Raising a lower bound a few pairs of Majorana operators at a time: one C–N π bond and one unpaired electron of CN at 1.00 Å

CN, with its nuclei 1.00 Å apart along z. We keep 3 electrons in 3 atom-centred combinations of ROHF/cc-pVDZ orbitals of the doublet, and freeze the other 10. They are 1 = p(C), 2 = p(N), 3 = sp(C).

Let a_p and b_p remove an up and a down electron from orbital p, and E_pq = a_p†a_q + b_p†b_q. Then H = Σ h_pq E_pq + ½ Σ (pq|rs) (E_pq E_rs − δ_qr E_ps) is defined by these rounded integrals, with h_pq = h_qp and (pq|rs) = (qp|rs) = (rs|pq). Any others are set to zero. That can drop small repulsion integrals, apart from their mean field, which we add to h. With that and the rounding, this H is only a model of the active space. Energies are in millihartree.
h11 = −1360, h22 = −1277, h33 = −1538, h12 = −263
(11|11) = 655, (11|22) = 420, (11|33) = 578, (22|22) = 782, (22|33) = 358, (33|33) = 679
(12|12) = 9, (13|13) = 67, (23|23) = 5
(22|12) = −6, (33|12) = −14
(13|23) = −11

Number the spin orbitals so that c_p = a_p and c_(p+3) = b_p. Take the Majorana operators x_j = c_j† + c_j and w_j = c_j† − c_j, the second without its usual factor of i, to keep everything real. They all anticommute, and x_j† = x_j, w_j† = −w_j, x_j² = 1 and w_j² = −1. The occupation of spin orbital j is (1 − x_j w_j)/2. Then H is this sum:
−2330.5 + 36.25 x1w1 + 137.25 x1w2 − 137.25 w1x2 + 57.5 x2w2 + 149.25 x3w3 + 36.25 x4w4 + 137.25 x4w5 − 137.25 w4x5 + 57.5 x5w5 + 149.25 x6w6 + 102.75 x1w1x2w2 + 127.75 x1w1x3w3 + 163.75 x1w1x4w4 + 105 x1w1x5w5 + 144.5 x1w1x6w6 − 0.75 x1w2x3w3 + 2.25 x1w2x4w5 − 2.25 x1w2w4x5 − 1.5 x1w2x5w5 − 3.5 x1w2x6w6 + 16.75 x1w3x4w6 − 16.75 x1w3w4x6 − 2.75 x1w3x5w6 + 2.75 x1w3w5x6 + 0.75 w1x2x3w3 − 2.25 w1x2x4w5 + 2.25 w1x2w4x5 + 1.5 w1x2x5w5 + 3.5 w1x2x6w6 − 16.75 w1x3x4w6 + 16.75 w1x3w4x6 + 2.75 w1x3x5w6 − 2.75 w1x3w5x6 + 88.25 x2w2x3w3 + 105 x2w2x4w4 − 1.5 x2w2x4w5 + 1.5 x2w2w4x5 + 195.5 x2w2x5w5 + 89.5 x2w2x6w6 − 2.75 x2w3x4w6 + 2.75 x2w3w4x6 + 1.25 x2w3x5w6 − 1.25 x2w3w5x6 + 2.75 w2x3x4w6 − 2.75 w2x3w4x6 − 1.25 w2x3x5w6 + 1.25 w2x3w5x6 + 144.5 x3w3x4w4 − 3.5 x3w3x4w5 + 3.5 x3w3w4x5 + 89.5 x3w3x5w5 + 169.75 x3w3x6w6 + 102.75 x4w4x5w5 + 127.75 x4w4x6w6 − 0.75 x4w5x6w6 + 0.75 w4x5x6w6 + 88.25 x5w5x6w6

E₀ is the lowest energy of this finite-basis H for N↑ = 2 up and N↓ = 1 down electrons. ⟨H⟩ is linear in the moments, the expectation values of products of Majorana operators. As H is real, we can take the state to be real. Then products that are minus their own adjoint have moment zero, and so do those that change N↑ by an odd number. Minimizing ⟨H⟩ over all values of the moments that meet a chosen set of necessary conditions is a semidefinite program, and gives a lower bound (the moment or sum-of-squares hierarchy, or bootstrap).

The conditions that we impose are:
- Box bounds: every moment is within ±1.
- The square O†O has ⟨O†O⟩ ≥ 0 for every real combination O of the operators in a chosen basis, so that their moment matrix ⟨A†B⟩ is positive semidefinite. The basis can hold 1 and any product of two Majorana operators. The matrix has two blocks: mixed, for those that change N↑ by one, and same-spin, for the others. A moment enters the program when it first appears in H or in a condition, so a larger basis can bring new unknowns. So we test a candidate on the known part of its matrix, leaving out the operators whose products with it are new moments.
- Sum rules: ⟨(2N↑ − 4)P⟩ = ⟨(2N↓ − 2)P⟩ = 0 for every operator P that the basis can hold, where 2N↑ = 3 − x1w1 − x2w2 − x3w3 and 2N↓ = 3 − x4w4 − x5w5 − x6w6.

This H is small enough to diagonalize, so we do that first. To make a trial state, we take the main kets of the exact lowest state, and optimize and round their amplitudes. This trial state, which we don't normalize, gives an upper bound. Its kets give the occupations of the spin orbitals, whose creators stand in that order.
ψ = 50|101010⟩ + 44|011100⟩ + 38|011010⟩ + 33|101100⟩ + 6|110001⟩
Its energy is U ≈ −3270.640. By the gap we mean U minus the lower bound, and by a gain or loss a rise or fall of the lower bound. We also use E₀ to judge our progress and decide when to stop.

We start with these operators in the basis:
Block same-spin: all but x1x2, x1x3, w1w2, w1w3, x2x3, w2w3, x4x5, x4x6, w4w5, w4w6, x5x6 and w5w6
The bound is then −3426.8.

At each step we look for single operators or small groups that would rule out the current minimizer, and shortlist them, mainly by cheap estimates that use ψ. We try each candidate by solving again, and keep the one that raises the bound most per operator. Those that we show or work through are picked afterwards: the winner, and a sample that favours large gains and violations. Choices are made before rounding, and ties or very near ties are broken arbitrarily. Gains, losses and computed bounds follow from the rounded gaps, so a very small gain or loss shows as zero. Moments, matrix entries, weights and other diagnostics are each rounded from unrounded values, so they can disagree in the last digits, or show as zero when small. Numbers are computed in floating point unless they are called proved. Proved bounds are rounded outwards, and the windows between them come from the printed numbers. By the minimizer we mean the optimal moments, taken near their analytic centre if they aren't unique.

The dual solution is a certificate: it writes ⟨H⟩ as the bound plus nonnegative terms, such as weighted squares. A term's slack is its value in ψ, so the slacks add up to the gap and show where the bound, or ψ, falls short. In a tight certificate, an operator's square can therefore have a large weight only if the operator nearly annihilates ψ. A certificate's split into squares isn't unique, so squares that we quote in different places can come from different splits.

Step 1. The gap is 156.2. We try 22 candidates, and show 8.
Terms with most slack, taking at most one from each block: the square of x5w5 + x2w2 − 0.03 x4w5 + 0.03 w4x5 + … with weight 74 has 108.
(a) The minimizer has ⟨x2w2x5w5⟩ = −1.00 (−0.28 in ψ) and ⟨x1w2⟩ = −1.00. For O = w2x5 + 0.7 x1x5 + 0.7 x2w5,
⟨O†O⟩ = 1.98 + 1.4⟨x1w2⟩ + 1.4⟨x2w2x5w5⟩ = 1.98 − 1.40 − 1.40 = −0.82, against 0.25 in ψ.
Adding x1x5, x2w5 and w2x5 gains 98.0.
(b) The minimizer has ⟨x1w1x4w4⟩ = −1.00 (−0.28 in ψ) and ⟨w1x2⟩ = 1.00. For O = x1w1 + 0.7 x1x2 + 0.7 x4w4,
⟨O†O⟩ = 1.98 − 1.4⟨w1x2⟩ + 1.4⟨x1w1x4w4⟩ = 1.98 − 1.40 − 1.40 = −0.82, against 0.25 in ψ.
Adding x1x2 gains 109.4.
Gains from other candidates: w1w2 → 109.4; w1w3 → 9.1; x4x6 → 8.3; x1x5, w1w5 and w2x5 → 67.7; w1x5, x2x5 and w2w5 → 98.0; x2w5, w2w4 and w2x5 → 72.5.
We keep x1x2. To see why x1x2 and x2w2 go together, note that x1x2|011010⟩ = x2w2|101010⟩. These kets have amplitudes 38 and 50 in ψ, so they cancel in x1x2 − 0.76 x2w2. Its square averages to 0.12 in ψ, against 1.0 for x1x2 alone. The new certificate has x1x2 in the square of x2w2 − 0.89 x1x2 + 0.5 x5w5 + 0.04 + …, with weight 142.

If a square averages to −v at the minimizer, forcing it up to zero should raise the bound by about kv²/2, where k is its stiffness. A new operator often gains more than that, since it allows other squares too. One extra solve gives the stiffness of every square: 1/k = gᵀ(∇²Φ)⁻¹g, where g is the gradient of that average with respect to the independent moments, and Φ = −μ Σ log det is the interior-point solver's barrier, summed over the blocks and scalar inequalities, at the central path's point with μ = gap/200. These estimates can be a poor guide, so we leave them out of a step's table, or its set of worked examples, if that has an estimate far above the gap.

Step 2. The gap is 46.8. We try 22 candidates, and show 8.
Terms with most slack: the square of x4w6 − w4x6 + 0.7 x1w3 − 0.7 w1x3 + … with weight 12 has 23.
(a) The minimizer has ⟨x1w1x5w5⟩ = 0.50 (0.27 in ψ) and ⟨x4w5⟩ = −1.00 (−0.95 in ψ; coefficient 137.25 in ⟨H⟩, counting every term with this moment). For O = x5w5 − 0.9 x4x5 − 0.4 x1w1,
⟨O†O⟩ = 1.97 + 1.8⟨x4w5⟩ − 0.8⟨x1w1x5w5⟩ = 1.97 − 1.80 − 0.40 = −0.23, against 0.050 in ψ.
Adding x4x5 would bring in the new moment ⟨x1x2x4x5⟩, and give the enlarged matrix the lowest eigenvalue −0.17, whose eigenvector's square has stiffness 770, which suggests a gain of 11. It gains 18.2.
(b) The minimizer has ⟨x2w2x5w5⟩ = −0.50 (−0.28 in ψ) and ⟨w4x5⟩ = 1.00 (0.95 in ψ; coefficient −137.25 in ⟨H⟩). For O = x2x5 + 0.9 x2w4 + 0.4 w2w5,
⟨O†O⟩ = 1.97 − 1.8⟨w4x5⟩ + 0.8⟨x2w2x5w5⟩ = 1.97 − 1.80 − 0.40 = −0.23, against 0.041 in ψ.
Adding x2w4, x2x5 and w2w5 would give eigenvalue −0.11 and stiffness 1200, so we expect 7.3. They gain 8.4.
Gains from other candidates: w4w5 → 18.2; w4w6, x5x6 and w5w6 → 22.2; x5x6 → 9.2; w5w6 → 9.2; x1w4, x1x5 and w1w5 → 7.0; x2x5, w2x4 and w2w5 → 8.4.
We keep x4x5. Note that x4x5|011010⟩ = x5w5|011100⟩. These kets have amplitudes 38 and 44 in ψ, so they cancel in x4x5 − 0.86 x5w5. Its square averages to 0.11 in ψ, against 1.0 for x4x5 alone. The new certificate has x4x5 in the square of x4x5 − 0.6 x5w5 − 0.46 w4x5 + 0.44 x4w4 + …, with weight 121, and its cross terms with x4x5 supply −107 of the coefficient −137.25 of ⟨w4x5⟩ in ⟨H⟩.

Step 3. The gap is 28.62. We try 22 candidates, and show 10.
(a) The minimizer has ⟨x1w3x4w6⟩ = −0.51 (−0.08 in ψ; coefficient 16.75 in ⟨H⟩), ⟨x1w3w4x6⟩ = 0.51 (0.08 in ψ; coefficient −16.75 in ⟨H⟩), ⟨x3w3⟩ = −1 and ⟨x4w4x6w6⟩ = 0.03. For O = x1w3 + 0.8 x1x3 + 0.4 x4w6 − 0.4 w4x6,
⟨O†O⟩ = 1.96 + 1.6⟨x3w3⟩ + 0.8⟨x1w3x4w6⟩ − 0.8⟨x1w3w4x6⟩ − 0.32⟨x4w4x6w6⟩ = 1.96 − 1.60 − 0.41 − 0.41 − 0.01 = −0.47, against 0.22 in ψ.
Adding x1x3 would bring in the new moment ⟨x1x3x4x5⟩, and give eigenvalue −0.45 and stiffness 31, so we expect 3.1. It gains 9.13.
(b) The minimizer has ⟨w1x3w4x6⟩ = −0.51 (−0.08 in ψ; coefficient 16.75 in ⟨H⟩). For O = x3w4 + 0.9 w3w4 + 0.5 w1x6,
⟨O†O⟩ = 2.06 + 1.8⟨x3w3⟩ + ⟨w1x3w4x6⟩ = 2.06 − 1.80 − 0.51 = −0.25, against 0.20 in ψ.
Adding w1x6, x3w4 and w3w4 would give eigenvalue −0.12 and stiffness 34, so we expect 0.24. They gain 0.00.
Gains from other candidates: x1x3, w1w3 and x2x3 → 25.48; x1x3, x2x3 and w2w3 → 24.32; w1w3 → 9.13; w1w3, x2x3 and w2w3 → 24.32; x4x6, w4w6 and w5w6 → 16.25; w4w6, x5x6 and w5w6 → 17.20; x5x6 → 8.01; w5w6 → 8.01.
We keep x1x3. Note that x1x3|101010⟩ = −x1w3|101010⟩. So this ket of ψ is annihilated by x1x3 + x1w3. Its square averages to 0.021 in ψ, against 1.0 for x1x3 alone. The new certificate has x1x3 in the square of x1x3 + 0.95 x1w3 + 0.56 x4w6 − 0.56 w4x6 + …, with weight 17.

Step 4. The gap is 19.49. We try 22 candidates.
The off-diagonal moments that lower the minimizer's energy most, relative to ψ, are ⟨w1x3x4w6⟩ = 0.68 (0.08 in ψ; coefficient −16.75 in ⟨H⟩), ⟨w1x3w4x6⟩ = −0.68 (−0.08 in ψ; coefficient 16.75 in ⟨H⟩) and ⟨x2w3x4w6⟩ = 0.65 (0.06 in ψ; coefficient −2.75 in ⟨H⟩).
As a check, we then solve for each operator not yet in block same-spin, with these gains: w1w2 → 0.00; w1w3 → 15.66; x2x3 → 15.07; w2w3 → 0.06; x4x6 → 4.15; w4w5 → 0.00; w4w6 → 4.15; x5x6 → 4.83; w5w6 → 4.83.
The best of these is also the best of our candidates. We keep w1w3. Note that w1w3|101010⟩ = −w1x3|101010⟩. So this ket of ψ is annihilated by w1w3 + w1x3. Its square averages to 0.021 in ψ, against 1.0 for w1w3 alone. The new certificate has w1w3 in the square of w1w3 + 0.99 w1x3 + 0.48 x1w3 + 0.47 x1x3 + …, with weight 77.

Step 5. The gap is 3.83. We try 12 candidates.
Terms with most slack: the square of x1x3 − w1w3 + 0.98 x1w3 − 0.98 w1x3 + … with weight 20 has 1.6.
Off the diagonal, the energy is lowered most by ⟨x1w3x4w6⟩ = −0.16 (−0.08 in ψ; coefficient 16.75 in ⟨H⟩), ⟨x1w3w4x6⟩ = 0.16 (0.08 in ψ; coefficient −16.75 in ⟨H⟩), ⟨w1x3x4w6⟩ = 0.16 (0.08 in ψ; coefficient −16.75 in ⟨H⟩) and ⟨w1x3w4x6⟩ = −0.16 (−0.08 in ψ; coefficient 16.75 in ⟨H⟩).
As a check, we then solve for each operator not yet in block same-spin, with these gains: w1w2 → 1.08; x2x3 → 0.69; w2w3 → 0.69; x4x6 → 0.05; w4w5 → 1.08; w4w6 → 0.05; x5x6 → 0.06; w5w6 → 0.06.
The best of these is also the best of our candidates. We keep w4w5. Note that w4w5|011010⟩ = −x5w5|011100⟩. These kets have amplitudes 38 and 44 in ψ, so they cancel in w4w5 + 0.86 x5w5. Its square averages to 0.11 in ψ, against 1.0 for w4w5 alone. The new certificate has w4w5 in the square of w4w5 − 0.68 x4w5 − 0.59 w4x5 + 0.54 x5w5 + …, with weight 87, and its cross terms with w4w5 supply −94 of the coefficient −137.25 of ⟨w4x5⟩ in ⟨H⟩.

Step 6. The gap is 2.749. We try 11 candidates, and show 9.
Terms with most slack: the square of x2w2 − 0.64 x1x2 + 0.4 x5w5 + 0.75 + … with weight 27 has 1.3.
Off the diagonal, the energy is lowered most by ⟨x1w3x4w6⟩ = −0.13 (−0.08 in ψ; coefficient 16.75 in ⟨H⟩), ⟨x1w3w4x6⟩ = 0.13 (0.08 in ψ; coefficient −16.75 in ⟨H⟩) and ⟨w1x3x4w6⟩ = 0.13 (0.08 in ψ; coefficient −16.75 in ⟨H⟩).
add | lowest eigenvector of the enlarged matrix | eigenvalue −v | eigenvector's square in ψ | k | kv²/2 | gain
w1w2 | 0.5 w1w2 + 0.5 x1w2 − 0.4 x3w3 + 0.3 x2w2 + … | −0.0085 | 0.030 | 4700 | 0.17 | 0.244
x2x3 | 0.5 x2w3 + 0.5 x2x3 − 0.3 x4w6 + 0.3 w4x6 + … | −0.016 | 0.024 | 730 | 0.093 | 0.446
w2w3 | 0.5 w2x3 + 0.5 w2w3 + 0.3 x4w6 − 0.3 w4x6 + … | −0.016 | 0.024 | 730 | 0.093 | 0.446
x4x6, w4w6, x5x6 | 0.4 x5w6 + 0.4 x1w3 − 0.4 w1x3 − 0.3 x5x6 + … | −0.091 | 0.038 | 70 | 0.29 | 0.311
x4x6, w4w6, w5w6 | 0.4 w5x6 − 0.4 x1w3 + 0.4 w1x3 − 0.3 w5w6 + … | −0.091 | 0.038 | 70 | 0.29 | 0.311
w4w6 | 0.5 w4w6 + 0.4 x1w3 − 0.4 w1x3 + 0.3 x5w6 + … | −0.048 | 0.052 | 17 | 0.020 | 0.020
w4w6, x5x6, w5w6 | 0.4 x5w6 + 0.4 x1w3 − 0.4 w1x3 + 0.3 w5w6 + … | −0.10 | 0.036 | 80 | 0.40 | 0.312
x5x6 | 0.5 x5x6 − 0.5 x5w6 − 0.4 x1w3 + 0.4 w1x3 + … | −0.060 | 0.044 | 23 | 0.041 | 0.040
w5w6 | 0.5 w5w6 − 0.5 w5x6 + 0.4 x1w3 − 0.4 w1x3 + … | −0.060 | 0.044 | 23 | 0.041 | 0.040
We keep x2x3. The new certificate has x2x3 in the square of x1x3 + 0.9 x1w3 − 0.9 w1x3 − 0.39 x2x3 + …, with weight 30, and its cross terms with x2x3 supply −21 of the coefficient −137.25 of ⟨w1x2⟩ in ⟨H⟩.

Step 7. The gap is 2.303. We try 10 candidates, and show 6.
The minimizer has ⟨w2x3w5x6⟩ = −0.0004 (0.09 in ψ; coefficient 1.25 in ⟨H⟩), ⟨x3w3⟩ = −0.9856, ⟨w2x3x4w6⟩ = −0.0618 and ⟨x4w5x6w6⟩ = −0.944. For O = w2x3 + w2w3 + 0.54 x4w6 + 0.5 w5x6,
⟨O†O⟩ = 2.5416 + 2⟨x3w3⟩ + 1.08⟨w2x3x4w6⟩ + ⟨w2x3w5x6⟩ + 0.54⟨x4w5x6w6⟩ = 2.5416 − 1.9712 − 0.0667 − 0.0004 − 0.5098 = −0.0065, against 0.075 in ψ.
Adding w2w3 would bring in the new moments ⟨w2w3x4x5⟩ and ⟨w2w3w4w5⟩, and give eigenvalue −0.020 and stiffness 450, so we expect 0.090. It gains 0.300.
Gains from other candidates: w1w2 → 0.199; x4x6, w4w6 and x5x6 → 0.447; x4x6, w4w6 and w5w6 → 0.447; x5x6 → 0.045; w5w6 → 0.045.
We keep w2w3.

Step 8. The gap is 2.003. We try 9 candidates.
Terms with most slack: the square of x2w2 − 0.67 x1x2 + 0.38 x5w5 + 0.74 + … with weight 28 has 1.3.
Off the diagonal, the energy is lowered most by ⟨x1w3x4w6⟩ = −0.100 (−0.075 in ψ; coefficient 16.75 in ⟨H⟩), ⟨x1w3w4x6⟩ = 0.100 (0.075 in ψ; coefficient −16.75 in ⟨H⟩), ⟨w1x3x4w6⟩ = 0.100 (0.075 in ψ; coefficient −16.75 in ⟨H⟩) and ⟨w1x3w4x6⟩ = −0.100 (−0.075 in ψ; coefficient 16.75 in ⟨H⟩).
As a check, we then solve for each operator not yet in block same-spin, with these gains: w1w2 → 0.182; x4x6 → 0.030; w4w6 → 0.030; x5x6 → 0.059; w5w6 → 0.059.
The best of these is also the best of our candidates. We keep w1w2.

Step 9. The gap is 1.821. We try 8 candidates, and show 6.
add | eigenvector | −v | in ψ | k | kv²/2 | gain
x4x6, w4w6, x5x6 | 0.4 x5w6 + 0.4 x1w3 − 0.4 w1x3 − 0.3 x5x6 + … | −0.10 | 0.034 | 90 | 0.45 | 0.517
x4x6, x5x6, w5w6 | 0.4 x1w3 − 0.4 w1x3 − 0.4 w5x6 − 0.3 x5x6 + … | −0.11 | 0.034 | 100 | 0.61 | 0.447
w4w6 | 0.6 w4w6 + 0.4 x1w3 − 0.4 w1x3 − 0.3 w4x6 + … | −0.054 | 0.041 | 20 | 0.029 | 0.028
w4w6, x5x6, w5w6 | 0.4 x1w3 − 0.4 w1x3 + 0.4 x5w6 + 0.3 w5w6 + … | −0.11 | 0.034 | 100 | 0.61 | 0.447
x5x6 | 0.6 x5x6 − 0.5 x5w6 − 0.3 x1w3 + 0.3 w1x3 + … | −0.068 | 0.042 | 27 | 0.062 | 0.057
w5w6 | 0.6 w5w6 − 0.5 w5x6 + 0.3 x1w3 − 0.3 w1x3 + … | −0.068 | 0.042 | 27 | 0.062 | 0.057
We keep x4x6, w4w6 and x5x6.

Step 10. The gap is 1.304. We try 1 candidate.
Terms with most slack: the square of x2w2 − 0.4 x1x2 + 0.4 w1w2 + 0.72 + … with weight 30 has 1.18.
Off the diagonal, the energy is lowered most by ⟨x1w2x4w5⟩ = 0.83 (0.99 in ψ; coefficient 2.25 in ⟨H⟩), ⟨x1w2w4x5⟩ = −0.83 (−0.99 in ψ; coefficient −2.25 in ⟨H⟩), ⟨w1x2x4w5⟩ = −0.83 (−0.99 in ψ; coefficient −2.25 in ⟨H⟩) and ⟨w1x2w4x5⟩ = 0.83 (0.99 in ψ; coefficient 2.25 in ⟨H⟩).
Gains from some candidates: w5w6 → 0.020.
A larger group can help where its members can't. So when progress is slow, we may also add many of a block's operators at once, and repeatedly drop those that the certificate needs least. Of the groups along the way that are small enough for one step (never over 14) and keep over 15% of the gain that the pruning starts with, we take the one that gains most per operator. Blocks that lack fewer than four operators are left out. A dash means that the operators added gain too little to be worth pruning, or that pruning left no such group.
block | missing operators | gain from all | group left by pruning | its gain | per operator
mixed | 36 | 1.280 | x1w4, x1x5, w1w5, w2w4, w2x5, x3x5, x3w5, w3x5, w3w5 | 1.156 | 0.128
We keep x1w4, x1x5, w1w5, w2w4, w2x5, x3x5, x3w5, w3x5 and w3w5.

Step 11. The gap is 0.148. We try 27 candidates, and show 10.
Terms with most slack: the square of w2w4 + 0.93 x1w4 + 0.89 w2x5 + 0.89 x1x5 + … with weight 2.5 has 0.064; the square of x2w2 − 0.61 x1x2 + 0.52 w1w2 + 0.47 x5w5 + … with weight 90 has 0.054.
add | eigenvector | −v | in ψ | k | kv²/2 | gain
w5w6 | 0.4 w5w6 − 0.4 w5x6 − 0.3 w4x6 − 0.3 x5w6 + … | −0.0049 | 0.00082 | 1200 | 0.014 | 0.015
x2x4 | 0.5 w2w4 + 0.5 x1x5 + 0.5 x1w4 − 0.1 x2x4 + … | −0.00080 | 0.0066 | 100000 | 0.032 | 0.007
x2x4, w3w6 | 0.5 x1x5 + 0.5 w2x5 + 0.5 x1w4 + 0.5 w2w4 + … | −0.0062 | 0.0012 | 14000 | 0.27 | 0.072
x2w4, x2x5 | 0.5 x1w4 + 0.5 x1x5 + 0.5 w2w4 + 0.4 w2x5 + … | −0.0011 | 0.0062 | 73000 | 0.044 | 0.011
x2w5 | 0.5 w2x5 + 0.5 x1x5 + 0.4 x2w5 + 0.4 x1w4 + … | −0.0035 | 0.0023 | 49000 | 0.30 | 0.075
x3x6 | 0.5 w2w4 + 0.5 x1x5 + 0.5 x1w4 − 0.08 x3x6 + … | −0.0065 | 0.00094 | 13000 | 0.27 | 0.080
x3w6 | 0.5 w2w4 + 0.5 w2x5 + 0.5 x1x5 − 0.08 x3w6 + … | −0.0061 | 0.0010 | 19000 | 0.35 | 0.070
w3x4 | 0.5 x3w5 − 0.5 w3x5 − 0.5 x3x5 − 0.07 w3x4 + … | −0.00032 | 0.00038 | 94000 | 0.005 | 0.013
w3w4 | 0.5 x3x5 − 0.5 w3w5 − 0.5 x3w5 − 0.07 w3w4 + … | −0.00032 | 0.00038 | 96000 | 0.005 | 0.013
w3x6 | 0.5 w2w4 + 0.5 w2x5 + 0.5 x1x5 + 0.08 w3x6 + … | −0.0060 | 0.0010 | 17000 | 0.31 | 0.068
We keep x3x6. The new certificate has x3x6 in the square of w2w4 + 0.96 x1x5 + 0.95 x1w4 − 0.16 x3x6 + …, with weight 6.1, and its cross terms with x3x6 supply −1.9 of the coefficient −2.75 of ⟨w2x3w4x6⟩ in ⟨H⟩.

With 21 operators added, the bound is −3270.708 and the gap is 0.068. We stop here, because little is left to gain in this way.

Gains from completing one block: same-spin → 0.009; mixed → 0.044.
Putting every allowed operator into the basis would leave a gap of 0.024.

To see which of the first 10 choices still matter, we take each out of the final basis in turn:
operators | gain when added | loss if removed now
x1x2 | 109.4 | 0.397
x4x5 | 18.2 | 0.149
x1x3 | 9.13 | 0.481
w1w3 | 15.66 | 0.393
w4w5 | 1.08 | 0.344
x2x3 | 0.446 | 0.222
w2w3 | 0.300 | 0.149
w1w2 | 0.182 | 0.402
x4x6, w4w6, x5x6 | 0.517 | 0.752
x1w4, x1x5, w1w5, w2w4, w2x5, x3x5, x3w5, w3x5, w3w5 | 1.156 | 1.236

The sum-of-squares certificate for the conditions that we chose, rounded to rational numbers and verified in exact arithmetic, proves E₀ ≥ −3270.709. These are some of its main squares:
weight | operator | slack
122 | w4w5 − 0.67 x4w4 − 0.57 x4w5 − 0.43 w4x5 + … | 0.012
115 | w1w2 + 0.86 x2w2 + 0.5 w1x2 + 0.5 x1w2 + … | 0.015
71 | x1w3 + 0.9 x1x3 − 0.55 x2x3 − 0.47 x2w3 + … | 0.002
23 | x3x5 − x3w5 + w3x5 − w3w5 | 0
14 | w4x6 − 0.96 w4w6 − 0.49 x2w3 + 0.37 x5x6 + … | 0.006
6.1 | w2w4 + 0.96 x1x5 + 0.95 x1w4 + 0.93 w2x5 + … | 0.022

With the trial state, we have proved −3270.709 ≤ E₀ ≤ −3270.640, a window of 0.069. Our earlier diagonalization gave E₀ ≈ −3270.664, so the lower bound is off by 0.045 and the upper by 0.024.